Ground-state bootstrap of a loop of four Josephson junctions

Superconducting islands 1, 2 and 3 and the ground, 0, are joined by the junctions 1–0, 1–3 (area 0.5), 2–0 and 2–3 (area 0.5, flux phase π/2). A junction of the default area, 1, has capacitance C and Josephson energy 2, in units of e²/2C. H = 4nᵀc⁻¹n + V, where c is the capacitance matrix in units of C, nⱼ = −i ∂/∂φⱼ counts Cooper pairs, with no cut-off, and
  V = −2 cos φ₁ − 2 cos φ₂ − cos(φ₁ − φ₃) + sin(φ₂ − φ₃).
Bound the ground energy E₀ on both sides.

Bounds, including derived ones, are rounded outwards (lower ones down, upper ones up). Gaps and growth factors come from the printed numbers.

Here c = [1.5, 0, −0.5; 0, 1.5, −0.5; −0.5, −0.5, 1], so the charging energy is (10n₁² + 4n₁n₂ + 12n₁n₃ + 10n₂² + 12n₂n₃ + 18n₃²)/3. For an angle θ, write i[H, θ] = 2κm with [θ, m] = i, and V′ = i[m, V]. The stationarity of m sin tθ is the recursion 2κt⟨m cos tθ m⟩ = ⟨V′ sin tθ⟩ − ½κt³⟨cos tθ⟩. For instance, at t = 1:
  θ = φ₁: κ = 10/3, m = n₁ + 0.2n₂ + 0.6n₃, V′ = 2 sin φ₁ + 0.4 sin φ₂ + 0.4 sin(φ₁ − φ₃) − 0.4 cos(φ₂ − φ₃)
    ⟨m cos θ m⟩ = 0.15 − 0.25⟨cos φ₁⟩ + 0.03⟨cos φ₃⟩ − 0.15⟨cos 2φ₁⟩ − 0.03⟨cos(φ₁ + φ₂)⟩ + 0.03⟨cos(φ₁ − φ₂)⟩ − 0.03⟨cos(2φ₁ − φ₃)⟩ − 0.03⟨sin(φ₁ + φ₂ − φ₃)⟩ − 0.03⟨sin(φ₁ − φ₂ + φ₃)⟩
  θ = φ₁ − φ₃: κ = 16/3, m = 0.25n₁ − 0.25n₂ − 0.75n₃, V′ = 0.5 sin φ₁ − 0.5 sin φ₂ + sin(φ₁ − φ₃) + 0.5 cos(φ₂ − φ₃)
    ⟨m cos θ m⟩ = (6 + 3⟨cos φ₃⟩ − 32⟨cos(φ₁ − φ₃)⟩ + 3⟨sin(φ₁ − φ₂)⟩ − 3⟨cos(2φ₁ − φ₃)⟩ + 3⟨cos(φ₁ + φ₂ − φ₃)⟩ − 3⟨cos(φ₁ − φ₂ − φ₃)⟩ − 6⟨cos(2φ₁ − 2φ₃)⟩ + 3⟨sin(φ₁ + φ₂ − 2φ₃)⟩)/128

For a real periodic F, H is the local energy ε = (H exp F)/exp F plus a positive form in the operators ∂ⱼ − ∂ⱼF. Take
  F = 0.41 cos φ₁ + 0.41 cos φ₂ + 0.15 cos(φ₁ − φ₃) − 0.15 sin(φ₂ − φ₃)
  ∂₁F = −0.41 sin φ₁ − 0.15 sin(φ₁ − φ₃)
  ∂₂F = −0.41 sin φ₂ − 0.15 cos(φ₂ − φ₃)
  ∂₃F = 0.15 sin(φ₁ − φ₃) + 0.15 cos(φ₂ − φ₃)
  ε = (−20410 − 19000 cos φ₁ − 19000 cos φ₂ − 2460 cos φ₃ − 2460 sin φ₃ + 8405 cos 2φ₁ + 3362 cos(φ₁ + φ₂) − 6000 cos(φ₁ − φ₃) − 3362 cos(φ₁ − φ₂) − 1800 sin(φ₁ − φ₂) + 8405 cos 2φ₂ + 6000 sin(φ₂ − φ₃) + 2460 cos(2φ₁ − φ₃) − 2460 cos(φ₁ + φ₂ − φ₃) + 2460 sin(φ₁ + φ₂ − φ₃) + 2460 sin(φ₁ − φ₂ + φ₃) + 2460 cos(φ₁ − φ₂ − φ₃) − 2460 sin(2φ₂ − φ₃) + 1800 cos(2φ₁ − 2φ₃) − 1800 sin(φ₁ + φ₂ − 2φ₃) − 1800 cos(2φ₂ − 2φ₃))/30000
A sum of squares proves ε ≥ −1.99, so E₀ ≥ −1.99.

At level L, an operator O combines products of up to L of V's exponentials, and of up to L − 1 with one nⱼ. Every state has ⟨O†O⟩ ≥ 0, and the ground state is stationary and has ⟨O†[H, O]⟩ ≥ 0 too. The least and greatest ⟨H⟩ that they allow bound E₀, by exactly checked semidefinite duals. The gap is from the lower bound to the best trial energy, relative to the energy gained from V, −E₀ ≈ 1.25.

L | operators | lower, from ⟨O†O⟩ alone | lower | upper | gap | seconds
1 | 12 | −1.85 | −1.51 | none | 0.20 | 0.09
2 | 62 | −1.295 | −1.2581 | 1.17 | 0.0033 | 30

Trial states give E₀ ≤ −1.09 (a product state) and E₀ ≤ −1.2540 (all |nⱼ| ≤ 9). The bootstrap's upper bound can't pass about −0.50, the ground energy with n shifted by (0, 0, 0.5), whose commutators are the same. With constraints left out at level 2:

restriction | lower | distance from the best trial energy grows by
no exponential multiplies an nⱼ | −1.297 | ×10
no product of two exponentials | −1.318 | ×16
no new operator uses φ₁ − φ₃ | −1.276 | ×5.4

The constraints bound other means too. The last two columns are uncertified.

mean of | certified at level 2, with ⟨H⟩ ≤ the trial energy | an optimum of ⟨O†O⟩ ≥ 0 at level 1 | product state
cos φ₁ | [0.463, 0.504] | 0.56 | 0.48
cos(φ₁ − φ₃) | [0.182, 0.209] | 0.32 | 0.042
cos φ₂ | [0.463, 0.504] | 0.56 | 0.48
sin(φ₂ − φ₃) | [−0.209, −0.182] | −0.32 | −0.042

With a flux phase of 0 on junction 2–3 instead, level 2 and a trial state put E₀ in [−1.3267, −1.3205], lower by at least 0.0624. With a flux phase of π on junction 2–3 instead, level 2 and a trial state put E₀ in [−1.1855, −1.1830], higher by at least 0.0685. Second-order perturbation theory gives −1.388, which is provably too low.